An expectation value from energy bounds for a Coulomb-plus-quartic potential in three dimensions

(a) A particle in three dimensions has H = −∇² + V with V = 9r⁴ + 1/r (ħ²/2m = 1). E₀ is its lowest energy. Enclose ⟨r⟩₀, the average in the eigenstate of energy E₀.
(b) As in (a), with V = 9r⁴ + 10/r.

Bounds are rounded outwards (lower ones down, upper ones up). Gaps and percentages come from the rounded numbers as printed.

(a) The ground state has no node, so work among radial states. Here ∇²ψ = ψ″ + 2ψ′/r, with weight r².

If H + λO ≥ e, then E₀ + λ⟨O⟩₀ ≥ e. With an upper bound on E₀, each sign of λ bounds ⟨O⟩₀ from one side. Here O = r. The state ψ = e^(−a²r²/2) has ⟨rⁿ⁺²⟩/⟨rⁿ⟩ = (n + 3)/(2a²) and ⟨r⟩ = 2/(√π·a), and kinetic energy 3a²/2. So ⟨H⟩ = 3a²/2 + 135/(4a⁴) + 2a/√π, which has a minimum near a = 1.83, and a = 7/4 gives E₀ ≤ 147/32 + 8640/2401 + 7/(2√π) < 10.17. That decimal is used below.

For real W(r), integrating ‖ψ′ + Wψ‖² by parts gives H = A†A + U, with A = d/dr + W and U = V + div W − W², where div W = W′ + 2W/r (it is enough to treat ψ that vanish near r = 0). As A†A ≥ 0, H ≥ inf U, and a number lies under U if the difference can be written with no negative term.

With λ = 11, V becomes 9r⁴ + 11r + 1/r. For W = 4r,
  div W = 12 and W² = 16r²
  U = 9r⁴ − 16r² + 11r + 12 + 1/r
  r(U − 61/4) = 9r⁵ − 16r³ + 11r² − 13r/4 + 1 = (169/64)(r − 8/13)² + 9r³(r − 2/3)² + 12r²(r − 5/6)² + 5r²/192 ≥ 0
so H + 11O ≥ 61/4 = 15.25. Hence ⟨O⟩₀ ≥ (61/4 − 10.17)/11 = 127/275 > 0.461.

With λ = −11, V becomes 9r⁴ − 11r + 1/r. For W = 41r²/15 + 19r/30 − 13/30,
  div W = 164r/15 + 19/10 − 13/(15r) and W² = 1681r⁴/225 + 779r³/225 − 1771r²/900 − 247r/450 + 169/900
  U = 344r⁴/225 − 779r³/225 + 1771r²/900 + 217r/450 + 1541/900 + 2/(15r)
  r(U − 2123/900) = 344r⁵/225 − 779r⁴/225 + 1771r³/900 + 217r²/450 − 97r/150 + 2/15 = (r − 1)²[(r − 1/2)²(344r/225 + 107/99900) + (4489/3996)(r − 112/335)²] + (1/48)(r − 3/5)² ≥ 0
so H − 11O ≥ 2123/900 > 2.358. Hence ⟨O⟩₀ ≤ (2123/900 − 10.17)/(−11) = 703/990 < 0.711.

So 0.461 ≤ ⟨r⟩₀ ≤ 0.711, a gap of 103% of the observable's standard deviation (0.243). Numerically (uncertified) ⟨r⟩₀ ≈ 0.6387. On the same scale the lower bound misses it by 73%, and the upper by 30%.

(b) Take ψ = (1 − r/2)φ with φ = r⁴ e^(−6r), so that ψ′/φ = 3r − 17/2 + 4/r. Averaging over the normalized φ², ⟨rⁿ⁺¹⟩/⟨rⁿ⟩ = (n + 11)/12, so ⟨1/r²⟩ = 8/5, ⟨1/r⟩ = 6/5, ⟨r⟩ = 11/12, ⟨r²⟩ = 11/12, ⟨r⁴⟩ = 1001/864, ⟨r⁵⟩ = 5005/3456 and ⟨r⁶⟩ = 5005/2592. Then
  norm = ⟨r²/4 − r + 1⟩ = 11/48 − 11/12 + 1 = 5/16
  kinetic = ⟨9r² − 51r + 385/4 − 68/r + 16/r²⟩ = 33/4 − 187/4 + 385/4 − 408/5 + 128/5 = 7/4
  potential = ⟨9r⁶/4 − 9r⁵ + 9r⁴ + 5r/2 − 10 + 10/r⟩ = 5005/1152 − 5005/384 + 1001/96 + 55/24 − 10 + 12 = 3473/576
and E₀ ≤ (7/4 + 3473/576)/(5/16) = 4481/180 < 24.90. That decimal is used below.

With λ = 12, V becomes 9r⁴ + 12r + 10/r. For W = 13r/2 − 51/16,
  div W = 39/2 − 51/(8r) and W² = 169r²/4 − 663r/16 + 2601/256
  U = 9r⁴ − 169r²/4 + 855r/16 + 2391/256 + 29/(8r)
  r(U − 331/10) = 9r⁵ − 169r³/4 + 855r²/16 − 30413r/1280 + 29/8 = (r − 19/20)²[9r(r − 1/3)² + (231/10)(r − 5/12)² + 147r/400 + 215/34656] + 1027r²/90250 + 493r/47500 ≥ 0
so H + 12O ≥ 331/10 = 33.1. Hence ⟨O⟩₀ ≥ (331/10 − 24.9)/12 = 41/60 > 0.683.

With λ = −12, V becomes 9r⁴ − 12r + 10/r. For W = 2r² + 25r/8 − 25/8,
  div W = 8r + 75/8 − 25/(4r) and W² = 4r⁴ + 25r³/2 − 175r²/64 − 625r/32 + 625/64
  U = 5r⁴ − 25r³/2 + 175r²/64 + 497r/32 − 25/64 + 15/(4r)
  r(U − 225/16) = 5r⁵ − 25r⁴/2 + 175r³/64 + 497r²/32 − 925r/64 + 15/4 = (r − 6/5)²[(r − 5/8)²(5r + 19/4) + (r − 269/320)² + 4349/307200] + (119/1536)(r − 18/25)² ≥ 0
so H − 12O ≥ 225/16 > 14.062. Hence ⟨O⟩₀ ≤ (225/16 − 24.9)/(−12) = 289/320 < 0.904.

So 0.683 ≤ ⟨r⟩₀ ≤ 0.904, a gap of 93% of the observable's standard deviation (0.237). Numerically (uncertified) ⟨r⟩₀ ≈ 0.8009. On the same scale the lower bound misses it by 50%, and the upper by 44%.